Temple and Schur bounds for Ni₄Fe₂ as a doubly bridged pair of triangles

Sites 1, 2, 4, 6 are Ni²⁺ (s = 1); sites 3, 5 are Fe³⁺ (s = 5/2). H = Σ J Sᵢ·Sⱼ over 8 bonds (model values, cm⁻¹):
J = 20 on 1–2, 1–3, 2–3, 2–5, 3–4, 4–5, 4–6, 5–6
Bound E(S), the lowest energy of total spin S, and find the ground state's spin.

Bounds are rounded outwards (lower ones down, upper ones up), and the squared elements w and the terms of Schur's sum are rounded up. Errors and differences come from the printed numbers.

With S(…) summing spins, H is H₀ = 20 S₁·S₃ + 20 S₅·S₆ + 20 S(1,3,5,6)·S(2,4) plus V = −20 S₁·S₄ − 20 S₂·S₆. If S(1,3), S(5,6), S(1,3,5,6) and S(2,4) have spins a, b, c and d, H₀ has Kambe's levels ε = 10 a(a+1) + 10 b(b+1) − 10 c(c+1) − 10 d(d+1) + 10 S(S+1) − 215. Piece by piece,
  −20 S₁·S₄ ≥ −20×1×1 = −20
  −20 S₂·S₆ ≥ −20×1×1 = −20
So V ≥ −20 − 20 = −40.

By Weyl, a sector's nth level is at least its nth ε − 40; ρ is this bound for n = 2. Its first Kambe state has ⟨H⟩ = η ≥ E, where each bond of V adds J × projection factors × the dot product of the groups it joins. V's squared elements w to other states follow from 6j symbols, and only nonzero ones are listed. Temple gives E ≥ η − Σw/(ρ − η) if η < ρ. The Schur complement gives E ≥ L if L < ρ and Σ w/(ε − 40 − L) ≤ η − L.

S = 1, 51 multiplets: (a, b, c, d) = (3/2, 3/2, 3, 2) at ε = −300, (3/2, 5/2, 3, 2) at −250, (5/2, 3/2, 3, 2) at −250, (3/2, 3/2, 2, 2) at −240, …
  η = −300 − 20×(−1/5)×(1/2)×(−8) − 20×(1/2)×(−1/5)×(−8) = −332, and ρ = −290.
  To (3/2, 5/2, 3, 2) at −250: w = 20²×56/225 < 99.56
  To (5/2, 3/2, 3, 2) at −250: w = 20²×56/225 < 99.56
  To (3/2, 3/2, 2, 1) at −200: w = (−20 − 20)²×21/250 = 134.4
  To (3/2, 5/2, 2, 2) at −190: w = 20²×7/2250 < 1.245
  To (5/2, 3/2, 2, 2) at −190: w = 20²×7/2250 < 1.245
  To (3/2, 5/2, 2, 1) at −150: w = 20²×7/750 < 3.734
  To (5/2, 3/2, 2, 1) at −150: w = 20²×7/750 < 3.734
  Temple: E ≥ −332 − 343.478/42 ≥ −340.18, worse than Weyl's −340.
  Schur: L = −337.64 works, as 99.56/47.64 + 99.56/47.64 + 134.4/97.64 + 1.245/107.64 + 1.245/107.64 + 3.734/147.64 + 3.734/147.64 ≤ 2.09 + 2.09 + 1.377 + 0.012 + 0.012 + 0.026 + 0.026 = 5.633 ≤ 5.64.

S = 2, 70 multiplets: (a, b, c, d) = (3/2, 5/2, 4, 2) at ε = −290, (5/2, 3/2, 4, 2) at −290, (3/2, 3/2, 3, 2) at −260, (5/2, 5/2, 4, 2) at −240, …
  η = −290 − 20×(−3/20)×(1/2)×(−10) − 20×(1/2)×(1/14)×(−10) = −2085/7, between −297.858 and −297.857. The lowest ε is degenerate, so Weyl's E ≥ −330 stands.

S = 0, 19 multiplets: (a, b, c, d) = (3/2, 3/2, 2, 2) at ε = −260, (3/2, 5/2, 2, 2) at −210, (5/2, 3/2, 2, 2) at −210, (3/2, 3/2, 1, 1) at −180, …
  η = −260 − 20×(−1/5)×(1/2)×(−6) − 20×(1/2)×(−1/5)×(−6) = −284, and ρ = −250.
  To (3/2, 5/2, 2, 2) at −210: w = 20²×49/100 = 196
  To (5/2, 3/2, 2, 2) at −210: w = 20²×49/100 = 196
  To (3/2, 3/2, 1, 1) at −180: w = (−20 − 20)²×4/25 = 256
  To (3/2, 5/2, 1, 1) at −130: w = 20²×7/300 < 9.334
  To (5/2, 3/2, 1, 1) at −130: w = 20²×7/300 < 9.334
  Temple: E ≥ −284 − 666.668/34 ≥ −303.61, worse than Weyl's −300.
  Schur: L = −296.04 works, as 196/46.04 + 196/46.04 + 256/76.04 + 9.334/126.04 + 9.334/126.04 ≤ 4.258 + 4.258 + 3.367 + 0.075 + 0.075 = 12.033 ≤ 12.04.

S = 3, 74 multiplets: (a, b, c, d) = (5/2, 5/2, 5, 2) at ε = −280, (3/2, 7/2, 5, 2) at −260, (7/2, 3/2, 5, 2) at −260, (3/2, 5/2, 4, 2) at −230, …
  η = −280 − 20×(2/35)×(1/2)×(−12) − 20×(1/2)×(2/35)×(−12) = −1864/7, between −266.286 and −266.285, and ρ = −300.
  To (3/2, 5/2, 4, 2) at −230: w = 20²×77/225 < 136.9
  To (5/2, 3/2, 4, 2) at −230: w = 20²×77/225 < 136.9
  To (5/2, 7/2, 5, 2) at −210: w = 20²×6/49 < 48.98
  To (7/2, 5/2, 5, 2) at −210: w = 20²×6/49 < 48.98
  To (3/2, 5/2, 4, 1) at −190: w = 20²×77/135 < 228.2
  To (5/2, 3/2, 4, 1) at −190: w = 20²×77/135 < 228.2
  To (5/2, 5/2, 4, 1) at −140: w = (−20 − 20)²×22/2205 < 15.97
  To (5/2, 7/2, 4, 2) at −110: w = 20²×1/441 < 0.9071
  To (7/2, 5/2, 4, 2) at −110: w = 20²×1/441 < 0.9071
  To (5/2, 7/2, 4, 1) at −70: w = 20²×5/1323 < 1.512
  To (7/2, 5/2, 4, 1) at −70: w = 20²×5/1323 < 1.512
  Temple fails, as η ≥ ρ.
  Schur: L = −300.01 works, as 136.9/30.01 + 136.9/30.01 + 48.98/50.01 + 48.98/50.01 + 228.2/70.01 + 228.2/70.01 + 15.97/120.01 + 0.9071/150.01 + 0.9071/150.01 + 1.512/190.01 + 1.512/190.01 ≤ 4.562 + 4.562 + 0.98 + 0.98 + 3.26 + 3.26 + 0.134 + 0.007 + 0.007 + 0.008 + 0.008 = 17.768 ≤ 33.724. Only L < ρ stops L from rising, although V doesn't couple the first state to the second.

Diagonalization certifies −335.1546 ≤ E(1) ≤ −335.1545. Errors from that upper end, relative to η − E ≈ −332 + 335.1545 = 3.1545, with Schur and Ritz keeping the lowest Kambe states exactly:
  Weyl: ≥ −340 (154%)
  Temple: ≥ −340.18 (159%)
  1 state: ≥ −337.64 (79%), ≤ −332 (100%)
  3 states: ≥ −335.37 (6.8%), ≤ −334.44 (23%)
  7 states: ≥ −335.194 (1.3%), ≤ −335.05 (3.3%)
  9 states: ≥ −335.194 (1.3%), ≤ −335.054 (3.2%)
  16 states: ≥ −335.1582 (0.12%), ≤ −335.143 (0.36%)
Second-order perturbation theory, −332 − 99.56/50 − 99.56/50 − 134.4/100 − 1.245/110 − 1.245/110 − 3.734/150 − 3.734/150 ≈ −337.40, is too low by 71% of η − E.

For other spins Weyl gives E(4) ≥ −290 from (5/2, 7/2, 6, 2), E(5) ≥ −260 from (7/2, 7/2, 7, 2), E(6) ≥ −140 from (7/2, 7/2, 7, 2), and no less for the rest. So S = 1 is lowest, by between −330 + 335.1545 = 5.1545 and −297.857 + 335.1546 = 37.2976 cm⁻¹.